LiBe⁶⁺ at a bond length of 2, lowest π state: a moment bootstrap for the energy, and which identities to add

An electron moves around two fixed nuclei on the z axis: A, of charge 4, at z = −1, and B, of charge 3, at z = 1. Its distances are a from A and b from B. E is the lowest level with angular momentum 1 about the z axis. In atomic units, without the constant Coulomb energy between A and B,
  H = −∇²/2 + V, with V = −4/a − 3/b.
A large variational calculation gives E ≈ −3.49190 (computed), and the continuum for this symmetry starts at 0. The task is to prove a lower bound without a basis set.

The configurations are |a − b| ≤ 2 ≤ a + b. Let c = (a² + b² − 4)/(2ab), the cosine of the angle between the directions to A and B. The lowest state is unique and has no nodes beyond those that its symmetry forces, so it is χ times a function of a and b, where χ = x + iy. As ∇²χ = 0, ∇²(χf) = χΔf, where Δf = ∇²f + 2∇χ·∇f/χ. Then
  |∇a|² = 1, |∇b|² = 1, ∇a·∇b = c, Δa = 4/a, Δb = 4/b.

Let ψ be the lowest state, ⟨X⟩ the mean of X with weight |ψ|², and g = ∇ ln(ψ/χ). For any function f, ⟨f(H − E)⟩ = 0, which after integrating by parts reads
  ⟨f|g|²/2 + f(V − E) − Δf/4⟩ = 0.
For any vector field Y, integrating by parts gives
  ⟨Y·g + div Y/2⟩ = 0,
where div includes the weight |χ|², so that div(h∇v) = ∇h·∇v + hΔv. Here Y and ∇f must stay bounded near the charges, have no jumps, and grow at most like a power, so that no boundary term is left. The bootstrap keeps a few of these identities, forgets that they come from a wave function, and allows any probability distribution of the configuration and of g that satisfies them. The bound is the lowest energy of any allowed distribution. An identity that this distribution already satisfies can't improve it alone. One that it violates may not either, if other distributions tie with it. To prove a bound, add the identities with multipliers, so that f and Y become sums. Completing the square in g gives
  ⟨f(V − E) − Δf/4 + div Y/2 − |Y|²/(2f)⟩ ≤ 0, provided that f ≥ 0.
So if the function in these brackets is nowhere negative with E₀ in place of E, then (E − E₀)⟨f⟩ ≥ 0, and E ≥ E₀. “Proved” means that this was verified rigorously for all configurations by Bernstein subdivision. Proved bounds are rounded down, and the gaps and their percentages come from the bounds and E as printed. Limits are for ε → 0⁺, and a vanishing probability can still add to a mean that is large there. The distributions are rounded, so they meet even the kept identities only to within about 3% of their terms.

Each round scans a list of 30 simple identities for single additions, taking each f with its matching Y. It also looks for groups, by adding all the identities up to some degree and, if they gain, dropping the least useful in turn. It sets aside additions that gain too little, are numerically doubtful, or would bring more than 6 new identities or 17 in all. Of the rest it keeps the one with the largest estimate of ln(old gap/new gap)/(n + 1), even if another has a better bound. Here n is the number of identities added, and the gap is to the computed E. Any other additions shown are picked afterwards, and only if their bounds are worse and don't nearly tie. The tests on the distributions also come afterwards, and play no part in the choice.

Start with (1), (2) and (3):
  (1) f = 1: ⟨|g|²⟩/2 − 4⟨1/a⟩ − 3⟨1/b⟩ − E = 0.
  (2) Y = ∇a: ⟨∇a·g⟩ + 2⟨1/a⟩ = 0.
  (3) Y = ∇b: ⟨∇b·g⟩ + 2⟨1/b⟩ = 0.
With f = 1 and Y = 2∇a + 1.5∇b, E ≥ −6.2 is proved, which leaves a gap of 2.7 to the computed E.
The allowed distribution with the lowest energy is about this one (computed), which no wave function has:
  probability 1 at a = 1, b = 3 (on the axis, on the side of A), with g = −2∇a − 1.5∇b
  probability 1.4ε at a = 2 + ε, b = ε (at B), with g = −2∇a − 1.5∇b
  probability 0.75ε at a = ε, b = 2 + ε (at A), with g = −2∇a − 1.5∇b

Round 1. Some of the candidate identities, tested on this distribution with E = −6.2:
  (4) f = b: ⟨b|g|²⟩/2 − ⟨1/b⟩ − 3 − 4⟨b/a⟩ − E⟨b⟩ = 0.
    Here the left side is 18.4 − 1.7 − 3.0 − 18.0 + 18.6 ≈ 14.3.
  (5) Y = b∇a: ⟨b∇a·g⟩ + 2⟨b/a⟩ + ⟨c⟩/2 = 0.
    Here the left side is −10.5 + 9.0 + 0.5 ≈ −1.0.
  (6) Y = a∇a: ⟨a∇a·g⟩ + 5/2 = 0.
    Here the left side is −3.50 + 2.50 ≈ −1.00.
  (7) Y = a∇b: ⟨a∇b·g⟩ + 2⟨a/b⟩ + ⟨c⟩/2 = 0.
    Here the left side is −3.50 + 6.27 + 0.50 ≈ 3.27.
  (8) f = b²: ⟨b²|g|²⟩/2 − 5/2 − 4⟨b²/a⟩ − 3⟨b⟩ − E⟨b²⟩ = 0.
    Here the left side is 55.1 − 2.5 − 48.0 − 9.0 + 55.8 ≈ 51.4.
  (9) Y = b²∇a: ⟨b²∇a·g⟩ + 2⟨b²/a⟩ + ⟨bc⟩ = 0.
    Here the left side is −31.5 + 24.0 + 3.0 ≈ −4.5.
  (10) Y = b²∇b: ⟨b²∇b·g⟩ + 3⟨b⟩ = 0.
    Here the left side is −31.5 + 9.0 ≈ −22.5.
  (11) Y = b∇b: ⟨b∇b·g⟩ + 5/2 = 0.
    Here the left side is −10.5 + 2.5 ≈ −8.0.
  (12) f = a: ⟨a|g|²⟩/2 − ⟨1/a⟩ − 4 − 3⟨a/b⟩ − E⟨a⟩ = 0.
    Here the left side is 6.13 − 1.75 − 4.00 − 9.40 + 6.20 ≈ −2.82.
Adding identities to those kept so far would give (computed):
  (4), (5), (6) and (7): E ≥ −3.56
  (8), (9) and (10): E ≥ −3.96
  (4), (5) and (11): E ≥ −3.91
  (6), (7) and (12): E ≥ −3.95
Keep (4), (5), (6) and (7). Leaving one of them out would give, for example (computed):
  (4), (5) and (6) alone: E ≥ −3.84
  (4), (5) and (7) alone: E ≥ −4.05
With f = 1 + 0.72b and Y = (1.92 − 0.79a + 1.7b)∇a + (0.673 + 0.9a)∇b, E ≥ −3.565 is proved, which leaves a gap of 0.073.
The allowed distribution with the lowest energy is about this one (computed), which no wave function has:
  probability 0.375 at a = 0.9, b = 2.9 (on the axis, on the side of A), with g = −1.99∇a − 0.48∇b
  probability 0.36 at a = 2.03, b = 0.95 (on the side of B), with g = −1.15∇a − 1.48∇b
  probability 0.23 at a = 0.75, b = 1.25 (between A and B, on the side of A), with g = −1.82∇a − 0.709∇b
  probability 0.035 at a = 3.8, b = 1.8 (on the axis, on the side of B), with g = −0.861∇a − 1.78∇b

Round 2. Some of the candidate identities, tested on this distribution with E = −3.565:
  (13) f = ab: ⟨ab|g|²⟩/2 − ⟨a/b⟩ − ⟨b/a⟩ − 3⟨a⟩ − 4⟨b⟩ − ⟨c⟩/2 − E⟨ab⟩ = 0.
    Here the left side is 5.49 − 1.10 − 1.78 − 4.12 − 7.12 − 0.14 + 7.59 ≈ −1.18.
  (14) Y = ab∇b: ⟨ab∇b·g⟩ + 5⟨a⟩/2 + ⟨bc⟩/2 = 0.
    Here the left side is −4.05 + 3.43 + 0.48 ≈ −0.14.
  (15) f = a²: ⟨a²|g|²⟩/2 − 5/2 − 3⟨a²/b⟩ − 4⟨a⟩ − E⟨a²⟩ = 0.
    Here the left side is 6.04 − 2.50 − 6.15 − 5.50 + 8.63 ≈ 0.52.
  (16) Y = a²∇a: ⟨a²∇a·g⟩ + 3⟨a⟩ = 0.
    Here the left side is −4.52 + 4.12 ≈ −0.40.
  (17) Y = a²∇b: ⟨a²∇b·g⟩ + 2⟨a²/b⟩ + ⟨ac⟩ = 0.
    Here the left side is −4.59 + 4.10 + 0.49 ≈ 0.00.
  (12) as above.
    Here the left side is 3.21 − 0.91 − 4.00 − 3.29 + 4.90 ≈ −0.09.
  (18) Y = ab∇a: ⟨ab∇a·g⟩ + 5⟨b⟩/2 + ⟨ac⟩/2 = 0.
    Here the left side is −4.36 + 4.45 + 0.25 ≈ 0.34.
Adding identities to those kept so far would give (computed):
  (15), (16) and (17): E ≥ −3.533
  (12): E ≥ −3.562
  (13), (14) and (18): E ≥ −3.527
Keep (13), (14) and (18). Leaving one of them out would give, for example (computed):
  (13) and (14) alone: no gain (meaning under about 1% of what is left to gain)
  (13) and (18) alone: no gain
With f = 1 + 0.029b + 0.01ab and Y = (1.768 − 0.64a + 0.21b + 0.24ab)∇a + (0.375 + 0.7a − 0.26ab)∇b, E ≥ −3.529 is proved, which leaves a gap of 0.037.
The allowed distribution with the lowest energy is about this one (computed), which no wave function has:
  probability 0.759 at a = 0.98, b = 2.11 (on the side of A), with g = −1.92∇a − 0.48∇b
  probability 0.097 at a = 1.53, b = 0.53 (on the side of B), with g = −1.07∇a − 1.21∇b
  probability 0.093 at a = 3.92, b = 1.92 (on the axis, on the side of B), with g = −1.3∇a − 1.03∇b
  probability 0.043 at a = 0.45, b = 2.45 (on the axis, on the side of A), with g = −2.09∇a − 0.37∇b
  probability 0.008 at a = 3.3, b = 3.2 (on the side of B), with g = −2.39∇a + 0.051∇b
  probability 0.015ε² at a = 1/ε + 2, b = 1/ε (far away, on the axis, on the side of B), with g = −24∇a + 26∇b

Round 3. Some of the candidate identities, tested on this distribution with E = −3.529:
  (16) as above.
    Here the left side is −5.05 + 3.91 ≈ −1.14.
  (9) as above.
    Here the left side is −8.64 + 8.30 + 0.81 ≈ 0.47.
  (12) as above.
    Here the left side is 2.84 − 0.96 − 4.00 − 2.52 + 4.60 ≈ −0.04.
  (11) as above.
    Here the left side is −2.56 + 2.50 ≈ −0.06.
Adding identities to those kept so far would give (computed):
  (16): E ≥ −3.511
  (9): E ≥ −3.520
  (12): E ≥ −3.527
  (11): no gain
Keep (16). With f = 1 + 0.0837b + 0.012ab and Y = (1.7755 − 0.535a + 0.3b − 0.04a² + 0.21ab)∇a + (0.3254 + 0.73a − 0.2ab)∇b, E ≥ −3.512 is proved, which leaves a gap of 0.020.
The allowed distribution with the lowest energy is about this one (computed), which no wave function has:
  probability 0.5 at a = 0.71, b = 1.99 (on the side of A), with g = −1.92∇a − 0.47∇b
  probability 0.26 at a = 1.84, b = 2.66 (on the side of A), with g = −1.94∇a − 0.54∇b
  probability 0.21 at a = 2.11, b = 1.05 (on the side of B), with g = −1.12∇a − 1.28∇b
  probability 0.03 at a = 1.5, b = 0.5 (between A and B, on the side of B), with g = −1.13∇a − 1.21∇b
  probability 0.0055ε² at a = 1/ε + 2, b = 1/ε (far away, on the axis, on the side of B), with g = −14.2∇a + 16.7∇b

Round 4. Some of the candidate identities, tested on this distribution with E = −3.512:
  (15) as above.
    Here the left side is 4.76 − 2.50 − 4.45 − 5.29 + 7.52 ≈ 0.04.
  (17) as above.
    Here the left side is −3.36 + 2.97 + 0.48 ≈ 0.09.
  (11) as above.
    Here the left side is −2.41 + 2.50 ≈ 0.09.
  (19) f = a³: ⟨a³|g|²⟩/2 − 9⟨a⟩/2 − 3⟨a³/b⟩ − 4⟨a²⟩ − E⟨a³⟩ = 0.
    Here the left side tends to +∞.
  (20) Y = a³∇b: ⟨a³∇b·g⟩ + 2⟨a³/b⟩ + 3⟨a²c⟩/2 = 0.
    Here the left side tends to +∞.
  (21) Y = a³∇a: ⟨a³∇a·g⟩ + 7⟨a²⟩/2 = 0.
    Here the left side tends to +∞.
  (12) as above.
    Here the left side is 2.91 − 0.97 − 4.00 − 2.61 + 4.64 ≈ −0.03.
  (10) as above.
    Here the left side is −5.28 + 5.77 ≈ 0.49.
Adding identities to those kept so far would give (computed):
  (15) and (17): E ≥ −3.5068
  (11): E ≥ −3.5099
  (12): E ≥ −3.5110
  (19), (20) and (21): E ≥ −3.5040
  (10): E ≥ −3.5090
Keep (19), (20) and (21). Leaving one of them out would give, for example (computed):
  (19) and (20) alone: E ≥ −3.5052
  (19) and (21) alone: E ≥ −3.5073
With f = 1 + 0.4042b − 0.13ab + 0.0152a³ and Y = (1.5006 − 0.284a + b − 0.015a² − 0.2ab + 0.01a³)∇a + (0.6682 + 0.49a − 0.15ab + 0.03a³)∇b, E ≥ −3.5045 is proved, which leaves a gap of 0.013.
The allowed distribution with the lowest energy is left out, because once rounded it would make an addition that gains look useless.

Round 5. Adding identities to those kept so far would give (computed):
  (15) and (17): E ≥ −3.5037
  (8), (10) and (11): E ≥ −3.5007
  (12): E ≥ −3.5036
  (17): E ≥ −3.5038
  (11): no gain
Keep (8), (10) and (11). Leaving one of them out would give, for example (computed):
  (10) and (11) alone: E ≥ −3.5022
  (8) and (11) alone: E ≥ −3.5035
With f = 1 + 0.147b − 0.083ab + 0.021b² + 0.01a³ and Y = (1.2714 − 0.208a + 0.705b + 0.013a² − 0.13ab − 0.004a³)∇a + (0.7854 + 0.34a − 0.22b − 0.13ab + 0.05b² + 0.03a³)∇b, E ≥ −3.5011 is proved, which leaves a gap of 0.0092.

With 17 identities, the gap is 0.34% of the first one, and 0.26% of the binding energy.